An exotic atom with one p̄ and two K⁻ around a charge 4

One p̄ and two K⁻, with masses rounded to 15/8 and 1, move in the continuum around a fixed point charge, with Coulomb forces alone: H = Σ (pᵢ²/(2mᵢ) − 4/rᵢ) + Σ 1/rᵢⱼ. The K⁻ are bosons. Bound the lowest energy E.

Final and intermediate bounds are rounded outwards (lower ones down, upper ones up). Gaps come from the printed bounds.

1. No repulsion. The 1s orbitals have exponents 15/2 and 4 and energies −15 and −8, so E ≥ −15 − 2·8 = −31.

2. Pair projections. By Cauchy–Schwarz, 1/rᵢⱼ is at least 1/⟨rᵢⱼ⟩ times the projector on both being in 1s. For 1s exponents a and b, ⟨r⟩ = 3/(2a) + 3/(2b) − (3a² + 7ab + 3b²)/(2(a + b)³). With lengths in units of 1/4:
p̄K⁻: ⟨r⟩ = 3/(15/4) + 3/2 − (3·(15/8)² + 7·(15/8) + 3·1²)/(2·(23/8)³) ≤ 1.739, and 4/1.739 ≥ 2.300
K⁻K⁻: ⟨r⟩ = 35/16 ≤ 2.188, and 4/2.188 ≥ 1.828
Leaving 1s costs at least 11.25 for p̄ and 6 for K⁻. The projectors commute, so it's enough to list the extra energy by how many of each species stay in 1s:
(1, 2): 2·2.300 + 1.828 = 6.428
(1, 1): 6 + 2.300 = 8.3
(0, 2): 11.25 + 1.828 = 13.078
In all other cases the excitations alone cost more than the first row. The least is at (1, 2), so E ≥ −31 + 6.428 ≥ −24.58.

3. A trial state. The orbital e^(−ar) has ⟨p²⟩ = a² and ⟨1/r⟩ = a, and repels e^(−br) by ab(a² + 3ab + b²)/(a + b)³. Use e^(−7r) for p̄ and e^(−3r) for K⁻.
p̄: 7²/(15/4) − 4·7 ≤ −14.93
K⁻: 3²/2 − 4·3 = −7.5
p̄K⁻: ⟨1/r⟩ = 7·3·(7² + 3·7·3 + 3²)/10³ = 2.541
K⁻K⁻: ⟨1/r⟩ = 5·3/8 = 1.875
E ≤ −14.93 − 2·7.5 + 2·2.541 + 1.875 ≤ −22.97.

Result: −24.58 ≤ E ≤ −22.97. The gap is 20.0% of the trial energy's rise above step 1, 8.03. The trial orbitals correspond to charges of about 3.73 for p̄ and 3.00 for K⁻.

Second case. One p̄ and two K⁻, with masses rounded to 15/8 and 1, move in the continuum around a fixed point charge, with Coulomb forces alone: H = Σ (pᵢ²/(2mᵢ) − 8/rᵢ) + Σ 1/rᵢⱼ.

1. No repulsion. The 1s orbitals have exponents 15 and 8 and energies −60 and −32, so E ≥ −60 − 2·32 = −124.

2. Pair projections. With lengths in units of 1/8:
p̄K⁻: ⟨r⟩ = 3/(15/4) + 3/2 − (3·(15/8)² + 7·(15/8) + 3·1²)/(2·(23/8)³) ≤ 1.739, and 8/1.739 ≥ 4.600
K⁻K⁻: ⟨r⟩ = 35/16 ≤ 2.188, and 8/2.188 ≥ 3.656
Leaving 1s costs at least 45 for p̄ and 24 for K⁻.
(1, 2): 2·4.600 + 3.656 = 12.856
(1, 1): 24 + 4.600 = 28.6
(0, 2): 45 + 3.656 = 48.656
In all other cases the excitations alone cost more than the first row. The least is at (1, 2), so E ≥ −124 + 12.856 ≥ −111.15.

3. A trial state. Use e^(−14.6r) for p̄ and e^(−7r) for K⁻.
p̄: 14.6²/(15/4) − 8·14.6 ≤ −59.95
K⁻: 7²/2 − 8·7 = −31.5
p̄K⁻: ⟨1/r⟩ = 14.6·7·(14.6² + 3·14.6·7 + 7²)/21.6³ ≤ 5.768
K⁻K⁻: ⟨1/r⟩ = 5·7/8 = 4.375
E ≤ −59.95 − 2·31.5 + 2·5.768 + 4.375 ≤ −107.03.

Result: −111.15 ≤ E ≤ −107.03. The gap is 24.3% of the trial energy's rise above step 1, 16.97. The trial orbitals correspond to charges of about 7.79 for p̄ and 7.00 for K⁻. Each particle outside 1s adds at least 15.7 in step 2, where (1, 1) is the cheapest of all cases, so their mean number in the ground state is at most 4.12/15.7 ≤ 0.27.

Third case. Two p̄ and one K⁻, with masses rounded to 15/8 and 1, move in the continuum around a fixed point charge, with Coulomb forces alone: H = Σ (pᵢ²/(2mᵢ) − 12/rᵢ) + Σ 1/rᵢⱼ. The p̄ are spin-½ fermions.

1. No repulsion. The 1s orbitals have exponents 45/2 and 12 and energies −135 and −72, so E ≥ −2·135 − 72 = −342.

2. Pair projections. With lengths in units of 1/12:
p̄p̄: ⟨r⟩ = 35/(16·(15/8)) ≤ 1.167, and 12/1.167 ≥ 10.282
p̄K⁻: ⟨r⟩ = 3/(15/4) + 3/2 − (3·(15/8)² + 7·(15/8) + 3·1²)/(2·(23/8)³) ≤ 1.739, and 12/1.739 ≥ 6.900
Leaving 1s costs at least 101.25 for p̄ and 54 for K⁻.
(2, 1): 10.282 + 2·6.900 = 24.082
(2, 0): 54 + 10.282 = 64.282
(1, 1): 101.25 + 6.900 = 108.15
In all other cases the excitations alone cost more than the first row. The least is at (2, 1), so E ≥ −342 + 24.082 ≥ −317.92.

3. A trial state. Use e^(−21.7r) for p̄ and e^(−11r) for K⁻, with opposite spins for the two p̄.
p̄: 21.7²/(15/4) − 12·21.7 ≤ −134.82
K⁻: 11²/2 − 12·11 = −71.5
p̄p̄: ⟨1/r⟩ = 5·21.7/8 ≤ 13.563
p̄K⁻: ⟨1/r⟩ = 21.7·11·(21.7² + 3·21.7·11 + 11²)/32.7³ ≤ 8.930
E ≤ −2·134.82 − 71.5 + 13.563 + 2·8.930 ≤ −309.71.

Result: −317.92 ≤ E ≤ −309.71. The gap is 25.4% of the trial energy's rise above step 1, 32.29. The trial orbitals correspond to charges of about 11.6 for p̄ and 11.0 for K⁻. Each particle outside 1s adds at least 40.2 in step 2, where (2, 0) is the cheapest of all cases, so their mean number in the ground state is at most 8.21/40.2 ≤ 0.21.